An electron in a nanocrystal of tetrahedral symmetry with 8 facets

In nm, the crystal is cut out by x + y − z ≤ 6 and x + y + z ≤ 7, with their images under permutations of x, y and z and changes of two signs. Bound the lowest eigenvalue λ of the continuum −∇² with hard walls, and the confinement energy 38.1λ/m meV for an effective mass of m = 0.13 electron masses.

Bounds are rounded outwards (lower ones down, upper ones up). Gaps, percentages and energies in meV come from the printed bounds.

facet | copies | corners | area | distance from (0, 0, 0) | copies×area/distance
x + y − z = 6 | 4 | (1/2, −1/2, −6), (−1/2, 1/2, −6), (−1/2, 6, −1/2), (1/2, 6, 1/2), (6, 1/2, 1/2), (6, −1/2, −1/2) | 213√3/8 | 2√3 | 213/4
x + y + z = 7 | 4 | (6, 1/2, 1/2), (1/2, 6, 1/2), (1/2, 1/2, 6) | 121√3/8 | 7√3/3 | 363/14

The volume is 213 + 847/6 = 2125/6, and a ball of that volume has a lower level (Faber–Krahn), so λ ≥ 0.5123. A trial state that is constant on scaled copies of the surface gives λ ≤ π²Σ(area/distance)/(3×volume) ≈ π²×79.179/(3×354.17), at most 0.7355.

The section at height z or −z has the area S = 72 − 2z² for 0 ≤ z ≤ 1/2 and 84 − 26z + 2z² for 1/2 ≤ z ≤ 6. By Faber–Krahn in the plane it costs at least V = (2.4048255…)²π/S, so the lowest level of −f″ + Vf is a lower bound. With each slab's least V, integrate −f″ + Vf = 0.461f downwards from f(6) = 0:

down to z | largest S | V ≥ | −f′/f
5.6 | 1.120 | 16.2 | 4.31
5.2 | 2.880 | 6.30 | 2.62
4.8 | 5.280 | 3.44 | 1.91
4.4 | 8.320 | 2.18 | 1.50
4 | 12.00 | 1.51 | 1.21
3.6 | 16.32 | 1.11 | 0.994
3.2 | 21.28 | 0.853 | 0.826
2.8 | 26.88 | 0.675 | 0.686
2.4 | 33.12 | 0.548 | 0.566
2 | 40.00 | 0.454 | 0.459
1.6 | 47.52 | 0.382 | 0.361
1.2 | 55.68 | 0.326 | 0.268
0.8 | 64.48 | 0.281 | 0.176
0.4 | 71.68 | 0.253 | 0.086
0 | 72.00 | 0.252 | 0.0012

With no node and f still growing at the middle, λ ≥ 0.461. Among states even under x ↔ y and x ↔ −y, Liu's Crouzeix–Raviart bound (9556 faces) puts the first two levels above 0.534 and 0.985. Given the second, Lehmann–Goerisch turns each Ritz upper bound into a lower one, here with polynomials on 46 tetrahedra:

degree | functions | lower | upper | gap/upper | time
2 | 57 | 0.548 | 0.605 | 9.4% | 10 ms
3 | 196 | 0.5796 | 0.5810 | 0.24% | 20 ms
4 | 470 | 0.580373 | 0.580455 | 0.014% | 60 ms
6 | 1607 | 0.5804211 | 0.5804282 | 0.0012% | 0.4 s

With 0.5804211 ≤ λ ≤ 0.5804282, the energy is 170.108 to 170.111 meV, of which Faber–Krahn proves 88% and the slices 79%. The lowest level that is odd under x ↔ y lies in [1.15504, 1.15593], by the same method, so it is 168.40 to 168.67 meV higher.